Extended Bose–Hubbard model on the two-leg ladder at fixed chemical potential: moment bootstrap

Each site of the infinite two-leg ladder holds any number of bosons, n = b†b. A site has 2 leg bonds and 1 rung bond.
H = −Σ_leg (b_i†b_j + h.c.) − 3 Σ_rung (b_i†b_j + h.c.) + Σ_leg n_i n_j + 3 Σ_rung n_i n_j + 4 Σ n_i(n_i − 1) − 10 Σ n_i.
Bound e, the lowest energy per site over all particle numbers.

Bounds and proved ranges are rounded outwards (lower ends down, upper ends up). Gaps come from the rounded bounds.

For a first lower bound, dropping (b_i − b_j)†(b_i − b_j) ≥ 0 and n_i n_j ≥ 0 from every bond leaves 4n(n − 1) − 15n on each site. For n = 0, 1, 2, … this convex function starts 0, −15, −22, −21, −12, so e ≥ −22.

Trial states give the upper bounds −10.533 from a mean-field product with ⟨n⟩ = 1.33 and |⟨b⟩| = 1.06; −11.150 from a product of clusters of 4 sites; −11.106, −11.270, −11.288 and −11.291 from matrix-product states of bond dimension 2, 4, 8 and 12.

The bootstrap works with the moments of a large periodic lattice's ground state, which stays a ground state when averaged over the space group, complex conjugation and the global phase. Let 1 be a neighbour of site 0 across a leg bond and 2 be a neighbour across a rung bond, and average over the choices. Then
e = −10⟨n⟩ + 4⟨b†²b²⟩ − 2⟨b₀†b₁⟩ − 3⟨b₀†b₂⟩ + ⟨n₀n₁⟩ + (3/2)⟨n₀n₂⟩.
Minimizing this under constraints that the ground state obeys gives a lower bound. For any operators O, the matrix ⟨O†O′⟩ is positive (positivity), and ⟨[H, O]⟩ = 0 (stationarity). As no O can lower the energy, the matrix G(O, O′) = ½⟨O†[H, O′] + O′†[H, O]⟩ is positive too (stability). For example,
G(b, b) = 10⟨n⟩ − 8⟨b†²b²⟩ + 2⟨b₀†b₁⟩ + 3⟨b₀†b₂⟩ − 2⟨n₀n₁⟩ − 3⟨n₀n₂⟩
G(b†, b†) = −10 + 11⟨n⟩ + 8⟨b†²b²⟩ − 2⟨b₀†b₁⟩ − 3⟨b₀†b₂⟩ + 2⟨n₀n₁⟩ + 3⟨n₀n₂⟩
G(n, n) = 2⟨b₀†b₁⟩ + 3⟨b₀†b₂⟩
G(b², b²) = 12⟨b†²b²⟩ − 16⟨b†³b³⟩ + 4⟨b₀†²b₀b₁⟩ + 6⟨b₀†²b₀b₂⟩ − 4⟨b₀†²b₁†b₀²b₁⟩ − 6⟨b₀†²b₂†b₀²b₂⟩
G(b†b², b†b²) = 2⟨b†²b²⟩ − 14⟨b†³b³⟩ − 8⟨b†⁴b⁴⟩ + 4⟨b₀†²b₀b₁⟩ + 6⟨b₀†²b₀b₂⟩ − 2⟨b₀†²b₁†b₀²b₁⟩ − 3⟨b₀†²b₂†b₀²b₂⟩ + 2⟨b₀†³b₀²b₁⟩ + 3⟨b₀†³b₀²b₂⟩ − 2⟨b₀†³b₁†b₀³b₁⟩ − 3⟨b₀†³b₂†b₀³b₂⟩
G(b†², b†²) = −24 + 68⟨n⟩ + 84⟨b†²b²⟩ + 16⟨b†³b³⟩ − 8⟨b₀†b₁⟩ − 12⟨b₀†b₂⟩ + 16⟨n₀n₁⟩ + 24⟨n₀n₂⟩ − 4⟨b₀†²b₀b₁⟩ − 6⟨b₀†²b₀b₂⟩ + 4⟨b₀†²b₁†b₀²b₁⟩ + 6⟨b₀†²b₂†b₀²b₂⟩
G(b, b†b²) = 2⟨b†²b²⟩ − 8⟨b†³b³⟩ + 2⟨b₀†²b₀b₁⟩ + 3⟨b₀†²b₀b₂⟩ − 2⟨b₀†²b₁†b₀²b₁⟩ − 3⟨b₀†²b₂†b₀²b₂⟩

The first rung is positivity for the operators 1, b₀², b₀³, and b, b† and n on site 0 and its 3 neighbours. Later rungs add stationarity and stability, which grow with the moments in use, and these groups of operators with their adjoints (not counting any that the first rung has):
hops (6 operators): b_i†b_j, n_j on bonds at site 0
far (48 operators): b within seven steps
two-step (14 operators): b_i†b_k for two-step paths that contain site 0
cubics (32 operators): b_i, n_i b_i, n_i b_j, b_i†b_j² on the hops' bonds
pairs (13 operators): b_i², b_i b_j there
quartics (19 operators): b_i†²b_i², b_i†²b_i b_j, n_i n_j there
integers: ⟨O†(n₀ − m)(n₀ − m − 1)O′⟩ is positive, for m = 0…3 and O of degree 2 or less
Each dual certificate is checked in interval arithmetic. Its residual is controlled by a priori bounds ⟨b†ᵏbᵏ⟩ ≤ 2.9, 5.4, 8.3, 9.9, … for k = 1, 2, …, which follow from G(bᵏ, bᵏ) ≥ 0.

Each row keeps the earlier constraints. Where there was a choice, the first column shows the gap that each candidate would leave, and the best was taken. Gaps to −11.291 are relative to the size of the best trial state's hopping energy, which is 6.04.
gap if added | added | moments | largest matrix | e ≥ | gap | seconds (other candidates excluded)
– | first rung | 11 | 5 | −13.885 | 43% | 0.02
– | stationarity and stability | 25 | 5 | −13.885 | 43% | 0.02
hops 11%, far 43%, two-step 22%, cubics 22%, pairs 43%, quartics 37%, integers 37% | hops | 88 | 11 | −11.948 | 11% | 0.05
far 11%, two-step 7.2%, cubics 7.5%, pairs 8.3%, quartics 7.1%, integers 11% | quartics | 195 | 30 | −11.720 | 7.1% | 0.1
far 7.1%, two-step 4.7%, cubics 6.4%, pairs 7.1%, integers 7.0% | two-step | 236 | 44 | −11.572 | 4.7% | 0.1
far 4.5%, cubics 4.0%, pairs 4.4%, integers 4.6% | cubics | 507 | 44 | −11.530 | 4.0% | 0.5
far 2.6%, pairs 4.0%, integers 3.9% | far | 1406 | 44 | −11.446 | 2.6% | 5
pairs 2.6%, integers 2.5% | integers | 1412 | 44 | −11.445 | 2.5% | 5
– | pairs | 1412 | 44 | −11.444 | 2.5% | 6
The last rung has 128 stationarity equations. Its gap is 5.0% without stability, 4.2% without cubics, 4.1% without hops, 3.9% without far, 3.7% without quartics, 3.4% without two-step, 2.7% without stationarity, 2.6% without integers and still 2.5% without pairs.

Some optimal moments of the first and last rungs follow. They are uncertified, and quantities at an optimum use their unrounded values. Extremizing a moment on the last rung, with the energy held below the best trial state's, proves a range for it. A dash marks a first-rung moment that isn't in e, or a range that wasn't calculated.
moment | first rung | last rung | proved range
⟨n⟩ | 1.46 | 1.37 | 1.26 to 1.47
⟨b†²b²⟩ | 0.67 | 1.04 | 0.82 to 1.28
⟨b₀†b₁⟩ | 1.46 | 1.10 | 0.87 to 1.24
⟨b₀†b₂⟩ | 1.462 | 1.286 | –
⟨n₀n₁⟩ | 2.136 | 1.756 | –
⟨b†³b³⟩ | – | 0.368 | –
At the last optimum, G(b, b†b²)² ≤ G(b, b) G(b†b², b†b²) reads 0.0121² ≤ 3.17 × 4.38. The density is strictly between 1 and 2, which excludes a Mott insulator of integer filling. In all, −11.444 ≤ e ≤ −11.291. Fitted to the last rung's moments, the operator A ≈ b₀ + 0.32n₀b₀ − 0.21 Σ_leg b_j − 1.14 Σ_rung b_j + 0.015n₀ Σ_leg b_j + 0.15n₀ Σ_rung b_j + 0.11 Σ_leg n_j b_j − 0.18 Σ_rung n_j b_j has ⟨A†A⟩ = 0.0094 before rounding, against 1.4 for its first term alone, so its square is a nearly tight constraint.

With stationarity, stability, hops, quartics and two-step added, at other chemical potentials:
coefficient of Σ n | e ≥ | trial state's e | ⟨n⟩
−6 | −6.72 | −6.47 | 0.85 to 1.19
−8 | −8.99 | −8.72 | 1.01 to 1.35
−12 | −14.48 | −14.17 | 1.32 to 1.67
−14 | −17.69 | −17.37 | 1.48 to 1.82